Error bounds on the dipole moment μ_z of 3-chlorothiophene

3-Chlorothiophene, C₄H₃ClS, is the planar ring S–CH–C(Cl)–CH–CH, numbered 1 to 5 in that order, with Cl6 on C3. The ring atoms lie on a circle in the yz plane, with z pointing from its centre to S1 and numbers increasing from +z towards +y, and outside bonds are radial. It has S1–C2 = 1.72, C2–C3 = 1.38, C3–C4 = 1.42, C4–C5 = 1.38, C5–S1 = 1.72, C3–Cl6 = 1.74 and C–H = 1.09 Å. Ĥ is the Coulomb Hamiltonian of 8 π electrons (52 more are frozen) in 6 orbitals: π₁² π₂² π₃² π₄² of Hartree–Fock (RHF) in cc-pVDZ, and the 2 virtual π combinations closest to the STO-3G space. Its rounded integrals define a finite-basis problem, not the continuum one. Energies are in mEh, with totals counted from E(RHF) = −1010.227 Eh. The Fock levels are π₁ −558 (25% on C3), π₂ −478 (66% on Cl6), π₃ −350, π₄ −335 (29% on C2), π₅ 199 and π₆ 333 (38% on C4). Percentages are uncertified weights of orbitals on atoms and, below, of vectors in excitations i → a of the RHF determinant (only the largest are listed).

ψ is the lowest of 105 ¹A′ states (in Cs), and A is the dipole moment μ_z, Σqz over all charges q, about the centre of nuclear charge (in D). Operators are projected on these states. Atomic orbitals are the valence STO-3G functions, projected on the active orbitals and Löwdin-orthogonalized. Enclose ⟨A⟩ in ψ from the means E, a and standard deviations σ, Δ of Ĥ, A in trial states φ: Ritz vectors in the Hartree–Fock determinant's Krylov spaces. A sharp floor under the second level may be used. Bounds are rounded outwards. Widths are taken from the printed bounds; other table entries, intermediate steps and diagnostics use unrounded values.

As an exception, ratios quoted in the text come from the printed numbers. Bounds on sin θ and the margin after ± are rounded up, and the worst-case cos θ down.

The one-electron matrix of A has the rounded eigenvalues −8.98, −3.64, −3.62, 2.37, 2.39, 9.42, and the frozen electrons add 0.62. Filling the unrounded ones from either end with 4 pairs gives A₋ = −27.2 ≤ A ≤ A₊ = 21.8. Shell by shell, RHF gives 0.623 (frozen electrons) − 2×0.051 (π₁) + 2×4.052 (π₂) − 2×2.839 (π₃) − 2×1.096 (π₄) ≈ 0.75. The determinant's Δ² = 2×2.87² (π₃ → π₅) + 2×2.41² (π₄ → π₆) + 2×1.96² (π₄ → π₅) + 2×1.37² (π₃ → π₆) + … ≈ 6.34², and its σ² = 189² is 14% π₄² → π₅², 12% π₁ π₄ → π₅ π₆ and 10% π₃ π₄ → π₅ π₆. The second ¹A′ level (42% π₃ → π₅), rounded down, is β = 242. A verified Cholesky factorization of Ĥ − β plus a rank-one term proves that only ψ lies below it (this step needs the whole matrix, and is not timed below).

Write ψ = φ cos θ + χ sin θ, with χ ⊥ φ. Any admixture of levels above β adds to the spread of φ's energy, so (Temple, Eckart) tan θ ≤ σ/(β − E), which for Krylov 2 is 66.74/(242 + 42.2): at worst, sin θ = 0.2287 and cos θ = 0.9734. If B ⪰ 0 has mean b in φ, Cauchy–Schwarz gives ⟨B⟩ ≥ ⟨ψ|B|φ⟩²/b ≥ (b cos θ − Δ sin θ)²/b for a positive bracket (Weinhold). Here a = 0.77 and Δ = 5.501. For B = A + 27.2 the bracket is 27.97×0.9734 − 5.501×0.2287 = 25.97, so ⟨A⟩ ≥ −27.2 + 25.97²/27.97 ≈ −3.1. For B = 21.8 − A the bracket is 21.03×0.9734 − 5.501×0.2287 = 19.21, so ⟨A⟩ ≤ 21.8 − 19.21²/21.03 ≈ 4.3. Without Δ, the bound a ± (A₊ − A₋) sin θ = 0.77 ± 11.3 is 3.1 times as wide.

The same steps for each trial state, with the milliseconds taken to find it, give:
φ | dimension | ms | E | σ | a | Δ | sin θ ≤ | lower | upper
RHF | 1 | <0.1 | 0.0 | 189 | 0.75 | 6.34 | 0.617 | −15.5 | 14.2
Krylov 2 | 2 | 0.1 | −42.2 | 66.7 | 0.77 | 5.50 | 0.229 | −3.1 | 4.3
Krylov 4 | 4 | 0.2 | −46.6 | 12.2 | 0.73 | 5.36 | 0.0424 | 0.22 | 1.22
Krylov 6 | 6 | 0.3 | −46.7 | 3.47 | 0.67 | 5.36 | 0.0121 | 0.53 | 0.81
Krylov 8 | 8 | 0.5 | −46.8 | 0.632 | 0.640 | 5.35 | 0.00219 | 0.616 | 0.664
Krylov 12 | 12 | 0.6 | −46.8 | 0.0594 | 0.6356 | 5.35 | 0.000206 | 0.6333 | 0.6378

The RHF value, 0.75401, is first excluded by Krylov 8, and Krylov 12 proves that correlation in this space lowers ⟨A⟩ by 0.1162 to 0.1208 D. ⟨A⟩ is positive, as Krylov 4 is the first to prove. The width at Krylov 12 is 3.8% of 0.118, the distance from RHF's 0.754 to the uncertified true 0.636.

Diagonalization (uncertified) gives E₀ = −46.76 and ⟨A⟩ = 0.63552, and locates the slack. For some of the trial states, the table compares the bound on sin θ that an exact E₀ would allow with the true value, and then shows what the error χ is made of and how much it changes ⟨A⟩:
φ | E − E₀ | Eckart's √((E − E₀)/(β − E₀)) | true sin θ | χ | unsigned cosine of χ and (A − a)φ | linear term, sin 2θ ⟨χ, Aφ⟩ | ⟨A⟩ − a
Krylov 2 | 4.5 | 0.13 | 0.078 | 81% doubles | 0.15 | −0.13 | −0.13
Krylov 4 | 0.16 | 0.024 | 0.016 | 45% doubles | 0.53 | −0.092 | −0.092
Krylov 6 | 0.011 | 0.0063 | 0.0044 | 83% singles | 0.71 | −0.033 | −0.033
Krylov 8 | 0.00039 | 0.0012 | 0.00080 | 42% doubles | 0.55 | −0.0047 | −0.0047

At Krylov 4, the bound on sin θ is 2.6 times the truth: it allows for an error only 289 above E₀, while the root-mean-square excitation is 752.

With Krylov 12's sin θ ≤ 0.000206, other observables are bounded too:
observable | range | RHF | a | Δ | lower | upper
C4–C5 π bond order, ½(u†v + v†u) summed over spin, for their atomic p_x orbitals u and v | [−1, 1] | 0.8134 | 0.76979 | 0.413 | 0.76962 | 0.76997
S1–C3 spin correlation, the scalar product of the π spins on the two atoms | [−0.75, 0.25] | −0.0239 | −0.02356 | 0.200 | −0.02364 | −0.02347